Entropy of a five-state model with exclusions on the square lattice

Each site of the infinite square lattice is in one of the states a, b, c, d, e. Nearest neighbours may not form the pairs ad, ae, bb, be, cc, ce or dd, in either order. All allowed configurations have weight 1. Bound κ = lim Z^(1/N), where Z sums these weights on a rectangle of N sites with free boundaries. The entropy per site is ln κ.

Bounds are rounded outwards (lower ones down, upper ones up). Gaps and percentages come from the printed numbers.

Let λₙ and μₙ be the growth factors of Z per row on an open strip and on a cylinder, with rows of n sites. Building Z column by column instead uses a matrix S that is symmetric, because the weights are mirror symmetric. Rayleigh's principle for S, with half of a strip as trial vector, gives κ^(n−m) ≥ λₙ/λₘ for odd m < n, and tr Sⁿ gives κⁿ ≤ μₙ for even n (Calkin–Wilf).

Each growth factor is the top eigenvalue of a transfer matrix T. Rows equivalent under spatial symmetry or exchanging b with c form one class. Entry (i, j) sums the weights of all rows of class j that can follow one of class i. Rows that are forbidden, or that nothing can follow, are left out.

Strip of 1, on a, b, d, e: T = [1 2 0 0; 1 1 1 0; 0 2 0 1; 0 0 1 1] has the characteristic factor x⁴ − 3x³ − 2x² + 7x − 1, so λ₁ ≈ 2.8976.
Strip of 2, on aa, ab, bc, bd, de, ee: T = [1 4 2 0 0 0; 1 3 1 2 0 0; 1 2 1 2 0 0; 0 2 1 2 1 0; 0 0 0 2 1 1; 0 0 0 0 2 1] maps (59, 55, 47, 40, 16, 6) to (373, 351, 296, 253, 102, 38), so 296/47 ≤ λ₂ ≤ 351/55. Numerically, λ₂ ≈ 6.3468. Closing it changes nothing, so μ₂ = λ₂.
Strip of 3, on aaa, aab, aba, abc, abd, bab, bac, bcb, bcd, bdb, bdc, bde, dbd, ded, dee, ede, eee: T = [1 4 2 4 0 2 2 2 0 0 0 0 0 0 0 0 0; 1 3 2 3 2 1 1 1 2 0 0 0 0 0 0 0 0; 1 4 1 2 0 2 2 1 0 2 2 0 0 0 0 0 0; 1 3 1 2 1 1 1 1 1 1 1 0 0 0 0 0 0; 0 2 0 1 0 2 2 1 0 2 2 2 0 0 0 0 0; 1 2 2 2 4 1 0 1 2 0 0 0 2 0 0 0 0; 1 2 2 2 4 0 1 0 2 0 0 0 2 0 0 0 0; 1 2 1 2 2 1 0 1 2 1 0 0 1 0 0 0 0; 0 2 0 1 0 1 1 1 1 1 1 1 0 0 0 0 0; 0 0 2 2 4 0 0 1 2 0 0 0 2 1 0 0 0; 0 0 2 2 4 0 0 0 2 0 0 0 2 1 0 0 0; 0 0 0 0 2 0 0 0 1 0 0 0 2 1 1 0 0; 0 0 0 0 0 2 2 1 0 2 2 4 0 0 0 1 0; 0 0 0 0 0 0 0 0 0 2 2 4 0 0 0 1 1; 0 0 0 0 0 0 0 0 0 0 0 2 0 0 1 1 1; 0 0 0 0 0 0 0 0 0 0 0 0 2 1 2 0 1; 0 0 0 0 0 0 0 0 0 0 0 0 0 1 2 1 1] maps (89, 78, 84, 68, 59, 78, 73, 64, 43, 56, 52, 20, 47, 22, 4, 9, 3) to (1271, 1114, 1203, 968, 846, 1107, 1038, 914, 610, 806, 742, 281, 671, 308, 56, 127, 42), so 308/22 ≤ λ₃ ≤ 806/56. Numerically, λ₃ ≈ 14.268.
Cylinder of 3, on aaa, aab, abc, bcd, dee, eee: T = [1 6 6 0 0 0; 1 5 4 2 0 0; 1 4 3 2 0 0; 0 2 2 2 0 0; 0 0 0 0 2 1; 0 0 0 0 3 1] has the characteristic factor x⁴ − 11x³ + 5x² + 19x − 2, so μ₃ ≈ 10.341.
Cylinder of 4, on aaaa, aaab, aabc, abab, abac, abcb, abdb, abdc, bcbc, bcbd, bdbd, bdcd, bded, dede, deee, eeee: T = [1 8 8 4 4 8 0 0 2 0 0 0 0 0 0 0; 1 7 6 3 3 5 2 2 1 2 0 0 0 0 0 0; 1 6 5 2 2 4 2 2 1 2 0 0 0 0 0 0; 1 6 4 3 2 4 4 4 1 2 2 2 0 0 0 0; 1 6 4 2 3 2 4 4 0 2 2 2 0 0 0 0; 1 5 4 2 1 4 3 2 1 3 1 1 0 0 0 0; 0 2 2 2 2 3 4 4 1 2 2 2 2 0 0 0; 0 2 2 2 2 2 4 4 0 2 2 2 2 0 0 0; 1 4 4 2 0 4 4 0 1 4 2 0 0 0 0 0; 0 2 2 1 1 3 2 2 1 3 1 1 1 0 0 0; 0 0 0 2 2 2 4 4 1 2 2 2 4 1 0 0; 0 0 0 2 2 2 4 4 0 2 2 2 4 1 0 0; 0 0 0 0 0 0 2 2 0 1 2 2 4 1 1 0; 0 0 0 0 0 0 0 0 0 0 2 2 4 1 2 1; 0 0 0 0 0 0 0 0 0 0 0 0 2 1 3 1; 0 0 0 0 0 0 0 0 0 0 0 0 0 2 4 1] maps (95, 83, 69, 85, 78, 68, 61, 56, 62, 44, 49, 47, 20, 10, 2, 1) to (2631, 2303, 1920, 2362, 2157, 1891, 1684, 1554, 1725, 1215, 1362, 1300, 562, 287, 57, 29), so 1684/61 ≤ μ₄ ≤ 29. Numerically, μ₄ ≈ 27.745.

Each eigenvalue lies between a Rayleigh quotient and the largest ratio (Tv)ᵢ/vᵢ of a positive vector (Collatz–Wielandt), and what follows uses those enclosures unrounded, or the exact values. The table takes the best m, and gives the least gap so far in ln κ over the entropy, Δ ≈ 0.816 per site. The time at n = 5 includes finding μ₅.
n | m | κ ≥ | κ ≤ | gap/Δ | time
2 | 1 | 2.1903 | 2.5193 | 17% | <0.01 s
3 | 1 | 2.2190 | – | 16% | <0.01 s
4 | 3 | 2.2570 | 2.2951 | 2.1% | 0.02 s
5 | 3 | 2.2581 | – | 2.0% | 0.08 s
6 | 5 | 2.2600 | 2.2689 | 0.48% | 0.6 s
7 | 5 | 2.2602 | – | 0.47% | 0.6 s
8 | 7 | 2.2604 | 2.2632 | 0.15% | 21 s

Parity matters here: μ₃^(1/3) = 2.179 is below κ.

Altogether 0.8155 ≤ ln κ ≤ 0.8168. Averaging each interaction independently, like Pauling, gives κ ≈ 5 × (14/25)² = 1.5680, whose logarithm lies 45% of Δ below the lower bound.